16 + 1 unequal charges on the sphere S² with the logarithmic repulsion −ln r

17 classical particles lie on the unit sphere in ℝ³: 16 of kind A with charge q = 1 and 1 of kind B with charge q = 3. A pair at chord distance r has the energy qq′ times −ln r. Enclose the lowest total energy E₀.

Bounds are rounded outwards (lower ones down, upper ones up). Unless stated otherwise, gaps come from the printed bounds.

With t = x·y = 1 − r²/2, two unit charges have f(t) = −½ ln(2 − 2t). The zonal polynomials of S² are P₁ = t, P₂ = (3t² − 1)/2, P₃ = (5t³ − 3t)/2, P₄ = (35t⁴ − 30t² + 3)/8, … By the addition theorem, Σ_ij z_i z_j P_k(t_ij) ≥ 0 for any weights z.

First take z = q. Then any h = Σ c_k P_k ≤ f with c₁, c₂, … ≥ 0 gives E₀ ≥ [361c₀ − 25h(1)]/2, as Σq = 19 and Σq² = 25. That is the Delsarte–Yudin problem for M = 361/25 ≈ 14.44 equal particles. If their low multipoles vanished, a particle's partners would have Σ t^j = M⟨t^j⟩ − 1, with the uniform average ⟨t^j⟩, that is −1, 3.8133, −1, 1.888, −1, 1.0629, … The best h of degree m touches f at the nodes t of their Gauss or Radau rule, with weights w, and proves 12.5 Σ w f. The table uses the unrounded t and w.
m | t (w) | f(t) | lower bound
1 | −0.074 (13.44) | −0.3825 | −64.3
2 | −1 (3.29), 0.226 (10.15) | −0.6931, −0.2184 | −56.24
3 | −0.624 (6.45), 0.432 (6.99) | −0.5889, −0.06368 | −53.04
4 | −1 (1.36), −0.393 (6.42), 0.509 (5.66) | −0.6931, −0.5123, 0.008833 | −52.26
5 | −0.846 (2.82), −0.243 (5.53), 0.537 (5.08) | −0.6530, −0.4552, 0.03860 | −52.075

A single h touches f at the same t for all pairs, whatever their charges. Instead give pairs of the kinds a and b their own h_ab = c_ab + Σ G_k[a, b] P_k ≤ f. If the matrices G_k are positive semidefinite, each multipole term T_k = ½ Σ_ij q_i q_j G_k[a_i, a_j] P_k(t_ij) is nonnegative, and E is a constant plus Σ_pairs qq′(f − h_ab) + Σ T_k. A certificate of degree 4, checked in interval arithmetic, is
h_AA = −0.23258 + 0.6484 P₁ + 0.2657 P₂ + 0.1138 P₃ + 0.0359 P₄
h_AB = −0.25152 + 0.5921 P₁ + 0.1994 P₂ + 0.0591 P₃ + 0.0101 P₄
The lone B has no pair of its own, and G_k[B, B] = 0.5407, 0.1497, 0.0307, 0.0029. The G_k pass an exact positivity test, with determinants 7.5×10⁻⁶, 1.5×10⁻⁵, 8.5×10⁻⁷, 2.1×10⁻⁶. The constant is qq′c_ab for each pair, less ½q² Σ_k G_k[a, a] for each particle:
E₀ ≥ 120 × (−0.23258) + 48 × (−0.25152) − 8 × 1.0638 − 4.5 × 0.724 = −51.75096.

Semidefinite programs give the best certificates. The middle columns are the dual optimum's nearest shell with at least 0.05 partners, as t (partners), and are uncertified.
degree | A around A | A around B | lower bound | seconds
1 | −0.037 (15) | −0.167 (16) | −64.2 | 0.07
2 | 0.277 (11.33) | 0.083 (12.24) | −56.01 | 0.1
4 | 0.584 (6.13) | 0.227 (9.09) | −51.747 | 0.2
5 | 0.627 (5.1) | 0.311 (7.48) | −51.373 | 0.2
7 | 0.64 (4.77) | 0.347 (6.64) | −51.2872 | 0.3
12 | 0.643 (4.69) | 0.346 (6.64) | −51.2795 | 0.6
20 | 0.643 (4.68) | 0.346 (6.63) | −51.2794 | 1.1

The best of 800 numerical descents (point group Cs) has its nearest pairs in these ranges (up to four in a row).
pairs | t (partners) | energy of all such pairs
A around A | 0.73 to 0.53 (4.5), 0.47 (0.25), 0.22 (0.25), 0.15 to −0.09 (4.13) | −32.9804
A around B | 0.38 to 0.32 (5), 0.25 (2), −0.31 to −0.35 (3), −0.46 (2) | −18.2497
So −51.2794 ≤ E₀ ≤ −51.2301. Relative to the correlation energy (the 18.78 saved over random positions), the gap is 4.5% with a single h of degree 5, and with matrices 69% at degree 1, 25% at 2, 2.8% at 4, 0.76% at 5, 0.30% at 7, 0.26% at 12 and 0.26% at 20.

From unrounded values, the last gap comes from f − h on AA pairs (49%), T₆ (18%), f − h on AB pairs (7%), T₂ (7%) and other terms, each no larger (19% in all). In the degree-20 certificate, the top eigenvectors of G₁, G₂, …, times the charges, weight a B 2.67, 2.04, 1.19, 0.19, −0.82 times as much as an A, against the charge ratio 3.